A two-dimensional donor in a 60° sector: hypervirial bounds

In effective atomic units, H = −½∇² − 2/r acts in the 2D continuum region r < 2, 0 < φ < π/3, with ψ = 0 at r = 2 and ψ = 0 on the flat part of the boundary. Use moments of the density to locate E, the lowest level with the angular factor sin 3φ, and its force on the wall at r = R = 2, meaning −∂E/∂R at fixed potential. Levels are counted within that sector.

Bounds, including intermediate ones, are rounded outwards (lower ones down, upper ones up), and the e at which the search starts is rounded down. Gaps come from the printed numbers.

With r = 2x and e = 8E, u = √r × (radial function) obeys −u″ + Qu = eu, where Q = (35/4)/x² − 8/x. Let ∫u² dx = 1 and w = u′(1)². For g(0) = 0, the commutator with g∂ + ∂g gives ⟨Dg⟩ = g(1)w, where Dg = ½g‴ + 2(e − Q)g′ − Q′g. So
  g = x: w = 2e + 8⟨1/x⟩
  g = x²: w = 4e⟨x⟩ − (35/2)⟨1/x⟩ + 24
  g = x³: w = 6e⟨x²⟩ − 32 + 40⟨x⟩
  g = x⁴: w = 8e⟨x³⟩ − (81/2)⟨x⟩ + 56⟨x²⟩
  g = x⁵: w = 10e⟨x⁴⟩ − 40⟨x²⟩ + 72⟨x³⟩
  g = x⁶: w = 12e⟨x⁵⟩ − (55/2)⟨x³⟩ + 88⟨x⁴⟩
  g = x⁷: w = 14e⟨x⁶⟩ + 104⟨x⁵⟩
  g = x⁸: w = 16e⟨x⁷⟩ + (91/2)⟨x⁵⟩ + 120⟨x⁶⟩
If Dg > 0 inside and g(1) ≤ 0, the two sides have opposite signs, so no level has that e. Dg is linear in e, so checking two energies excludes all between. The windows below are placed knowing the levels, from local-energy bounds.

Removing the wall at r = 2 lowers every level, to the Coulomb level n = 3 + 1/2 = 7/2, so E ≥ −2²/(2·3.5²) ≥ −0.1633. The search therefore starts at e = −2.

g = 2x − 5x² + 3x³ has g(1) = 0 and
  x·Dg = e(4x − 20x² + 18x³) + 207/2 − 216x + 120x².
At e = −2 that is 207/2 − 224x + 160x² − 36x³, whose coefficients of x^j(1 − x)^(3 − j) are 207/2, 173/2, 45/2, 7/2.
At e = 12 that is 207/2 − 168x − 120x² + 216x³, which stays above 0.93 on 0 < x < 1, coming closest near x = 0.73.
This excludes −2 ≤ e ≤ 12.

g = 7x − 55x² + 193x³ − 321x⁴ + 245x⁵ − 69x⁶ has g(1) = 0 and
  x·Dg = e(14x − 220x² + 1158x³ − 2568x⁴ + 2450x⁵ − 828x⁶) + 2037/2 − 7496x + (41441/2)x² − 27776x³ + (39075/2)x⁴ − 6072x⁵.
At e = 12 that is 2037/2 − 7328x + (36161/2)x² − 13880x³ − (22557/2)x⁴ + 23328x⁵ − 9936x⁶, which stays above 1 on 0 < x < 1, coming closest near x = 0.41.
At e = 22 that is 2037/2 − 7188x + (31761/2)x² − 2300x³ − (73917/2)x⁴ + 47828x⁵ − 18216x⁶, which stays above 1 on 0 < x < 1, coming closest near x = 0.70.
This excludes 12 ≤ e ≤ 22.

g = 6x − 94x² + 630x³ − 2231x⁴ + 4373x⁵ − 4738x⁶ + 2652x⁷ − 598x⁸ has g(1) = 0 and
  x·Dg = e(12x − 376x² + 3780x³ − 17848x⁴ + 43730x⁵ − 56856x⁶ + 37128x⁷ − 9568x⁸) + 1693 − 22416x + (231111/2)x² − 299856x³ + 445151x⁴ − 416944x⁵ + 248599x⁶ − 71760x⁷.
At e = 41 that is 1693 − 21924x + (200279/2)x² − 144876x³ − 286617x⁴ + 1375986x⁵ − 2082497x⁶ + 1450488x⁷ − 392288x⁸, which stays above 0.29 on 0 < x < 1, coming closest near x = 0.56.
At e = 51 that is 1693 − 21804x + (192759/2)x² − 107076x³ − 465097x⁴ + 1813286x⁵ − 2651057x⁶ + 1821768x⁷ − 487968x⁸, which stays above 1.1 on 0 < x < 1, coming closest near x = 0.48.
This excludes 41 ≤ e ≤ 51.

Local-energy bounds show that the lowest level is the only one between e = 22 and 41, with the next Δ ≈ 51.6 higher. For each degree of g, linear programs extend chains of excluded windows inwards from those two values until the steps become small, each aimed part of the way to the known level and checked exactly. On what is left, any g with g(1) = 1 puts w between the extremes of Dg.
degree | new windows | e ≥ | e ≤ | gap/Δ | w ≥ | w ≤ | seconds
4 | 0 | 22 | 41 | 0.37 | 56 | 97 | 0.06
6 | 3 | 23 | 41 | 0.35 | 59 | 96 | 0.1
8 | 10 | 26.6 | 29.3 | 0.052 | 66.1 | 71.5 | 0.3
10 | 11 | 27.89 | 28.16 | 0.0052 | 68.68 | 69.23 | 0.4
12 | 14 | 27.979 | 27.997 | 3.5e-4 | 68.865 | 68.901 | 0.6
14 | 12 | 27.99004 | 27.99079 | 1.5e-5 | 68.8871 | 68.8888 | 0.8
The best of these give 3.498755 ≤ E ≤ 3.498849, and the force w/(2R³) = w/16 lies between 4.30544 and 4.30555.

The eigenfunction has e ≈ 27.99, ⟨1/x⟩ ≈ 1.613, ⟨x⟩ ≈ 0.6531 and ⟨x²⟩ ≈ 0.4452 (uncertified), so the first relation reads w ≈ 55.98 + 12.90 ≈ 68.9.